Completing the square for a sum of exponentials

(a) A particle in three dimensions has H = −∇² + V with V = −60e^(−r) − 2e^(−3r) (ħ²/2m = 1). E₀ is its lowest energy. Bound E₀ from below by factorizing H, and from above by a trial state.
(b) As in (a), with V = −60e^(−r) − 16e^(−3r).

Bounds are rounded outwards (lower ones down, upper ones up). Gaps, and the percentages by which bounds miss, come from the rounded numbers as printed.

(a) The ground state has no node, so work among s states. On u = rψ, with u(0) = 0, H acts as −u″ + Vu. Put z = 1 − e^(−r) ∈ (0, 1), so that z′ = 1 − z and V = −62 + 66z − 6z² + 2z³.

For real W(r), integrating ‖u′ + Wu‖² by parts gives H = A†A + U, with A = d/dr + W and U = V + W′ − W² (it is enough to treat u that vanish near r = 0). As A†A ≥ 0, E₀ ≥ inf U, and a number lies under U if the difference can be written with no negative term.

With W = a/z, U = −(a² + a)/z² + a/z − 62 + 66z − 6z² + 2z³, and inf U is largest near a = −0.407. For W = −1/(2z),
  W′ = 1/(2z²) − 1/(2z) and W² = 1/(4z²)
  U = 1/(4z²) − 1/(2z) − 62 + 66z − 6z² + 2z³
  z²(U + 377/8) = 1/4 − z/2 − 119z²/8 + 66z³ − 6z⁴ + 2z⁵ = (z − 1/6)²[2z(z − 4/3)² + 1439/216 + 1091z/18] + (505/7776 − 5z/81) ≥ 0
so E₀ ≥ −377/8 > −47.13.

With W = a/z + bz, U = −(a² + a)/z² + a/z − 2ab + b − 62 + (66 − b)z − (b² + 6)z² + 2z³, and inf U is largest near a = −0.683 and b = 6.56. For W = 19z/3 − 2/(3z),
  W′ = 2/(3z²) − 2/(3z) + 19/3 − 19z/3 and W² = 4/(9z²) − 76/9 + 361z²/9
  U = 2/(9z²) − 2/(3z) − 425/9 + 179z/3 − 415z²/9 + 2z³
  z²(U + 526/15) = 2/9 − 2z/3 − 547z²/45 + 179z³/3 − 415z⁴/9 + 2z⁵ = (z − 1/5)²[(1 − z)[z(1949/45 − 2z) + 416/225] + 4981/1500] + (193/180)(z − 3/25)² ≥ 0
so E₀ ≥ −526/15 > −35.07.

Upper bound. The mean energy of any trial state is at least E₀. The state u = z e^(−ar) has ⟨zⁿ⁺¹⟩/⟨zⁿ⟩ = (n + 3)/(2a + n + 3), and kinetic energy a(a + 1). So ⟨H⟩ = a(a + 1) − 62 + 198/(2a + 3) − 36/((a + 2)(2a + 3)) + 60/((a + 2)(2a + 3)(2a + 5)), which has a minimum near a = 2.46, and a = 5/2 gives E₀ ≤ 35/4 − 62 + 99/4 − 1 + 1/6 = −88/3 < −29.33.

A more flexible state does better. Take u = (1 + 7z)φ with φ = z e^(−4r), so that u′/φ = 1/z + 9 − 42z. Averaging over the normalized φ², ⟨zⁿ⁺¹⟩/⟨zⁿ⟩ = (n + 3)/(n + 11), so ⟨1/z²⟩ = 45, ⟨1/z⟩ = 5, ⟨z⟩ = 3/11, ⟨z²⟩ = 1/11, ⟨z³⟩ = 5/143, ⟨z⁴⟩ = 15/1001 and ⟨z⁵⟩ = 1/143. Then
  norm = ⟨1 + 14z + 49z²⟩ = 1 + 42/11 + 49/11 = 102/11
  kinetic = ⟨1/z² + 18/z − 3 − 756z + 1764z²⟩ = 45 + 90 − 3 − 2268/11 + 1764/11 = 948/11
  potential = ⟨−62 − 802z − 2120z² + 3152z³ − 266z⁴ + 98z⁵⟩ = −62 − 2406/11 − 2120/11 + 15760/143 − 570/143 + 98/143 = −4032/11
and E₀ ≤ (948/11 − 4032/11)/(102/11) = −514/17 < −30.23.

So −35.07 ≤ E₀ ≤ −30.23, a gap of 16% of the binding energy. Numerically (uncertified) E₀ ≈ −30.347. On the same scale the lower bounds −47.13 and −35.07 miss it by 55% and 16%, and the upper bounds −29.33 and −30.23 by 3.4% and 0.39%. In the numerical state, and for the last W, ⟨A†A⟩ makes up 13% of E₀ + 526/15 and ⟨U + 526/15⟩ the other 87%.

(b) Put z = 1 − e^(−r) ∈ (0, 1), so that z′ = 1 − z and V = −76 + 108z − 48z² + 16z³.

With W = a/z, U = −(a² + a)/z² + a/z − 76 + 108z − 48z² + 16z³, and inf U is largest near a = −0.418. For W = −1/(2z),
  W′ = 1/(2z²) − 1/(2z) and W² = 1/(4z²)
  U = 1/(4z²) − 1/(2z) − 76 + 108z − 48z² + 16z³
  z²(U + 427/8) = 1/4 − z/2 − 181z²/8 + 108z³ − 48z⁴ + 16z⁵ = (z − 1/6)²[16z(z − 4/3)² + 25/3 + 584z/9] + (289/216)(z − 2/17)² ≥ 0
so E₀ ≥ −427/8 > −53.38.

With W = a/z + b, U = −(a² + a)/z² + (a − 2ab)/z − b² − 76 + 108z − 48z² + 16z³, and inf U is largest near a = −1.00 and b = 3.67. For W = 4 − 1/z,
  W′ = 1/z² − 1/z and W² = 1/z² − 8/z + 16
  U = 7/z − 92 + 108z − 48z² + 16z³
  z(U + 161/4) = 7 − 207z/4 + 108z² − 48z³ + 16z⁴ = 16(z² − 3z/2 + 3/8)² + 60(z − 9/32)² + 1/256 ≥ 0
so E₀ ≥ −161/4 = −40.25.

Upper bound. The state u = z e^(−ar) has ⟨zⁿ⁺¹⟩/⟨zⁿ⟩ = (n + 3)/(2a + n + 3), and kinetic energy a(a + 1). So ⟨H⟩ = a(a + 1) − 76 + 324/(2a + 3) − 288/((a + 2)(2a + 3)) + 480/((a + 2)(2a + 3)(2a + 5)), which has a minimum near a = 2.75, and a = 3 gives E₀ ≤ 12 − 76 + 36 − 32/5 + 32/33 = −5516/165 < −33.43.

A more flexible state does better. Take u = (1 + 8z)φ with φ = z e^(−9r/2), so that u′/φ = 1/z + 21/2 − 52z. Averaging over the normalized φ², ⟨zⁿ⁺¹⟩/⟨zⁿ⟩ = (n + 3)/(n + 12), so ⟨1/z²⟩ = 55, ⟨1/z⟩ = 11/2, ⟨z⟩ = 1/4, ⟨z²⟩ = 1/13, ⟨z³⟩ = 5/182, ⟨z⁴⟩ = 1/91 and ⟨z⁵⟩ = 1/208. Then
  norm = ⟨1 + 16z + 64z²⟩ = 1 + 4 + 64/13 = 129/13
  kinetic = ⟨1/z² + 21/z + 25/4 − 1092z + 2704z²⟩ = 55 + 231/2 + 25/4 − 273 + 208 = 447/4
  potential = ⟨−76 − 1108z − 3184z² + 6160z³ − 2816z⁴ + 1024z⁵⟩ = −76 − 277 − 3184/13 + 2200/13 − 2816/91 + 64/13 = −3183/7
and E₀ ≤ (447/4 − 3183/7)/(129/13) = −41613/1204 < −34.56.

So −40.25 ≤ E₀ ≤ −34.56, a gap of 16% of the binding energy. Numerically (uncertified) E₀ ≈ −34.664. On the same scale the lower bounds −53.38 and −40.25 miss it by 54% and 16%, and the upper bounds −33.43 and −34.56 by 3.6% and 0.30%. In the numerical state, and for the last W, ⟨A†A⟩ makes up 16% of E₀ + 161/4 and ⟨U + 161/4⟩ the other 84%.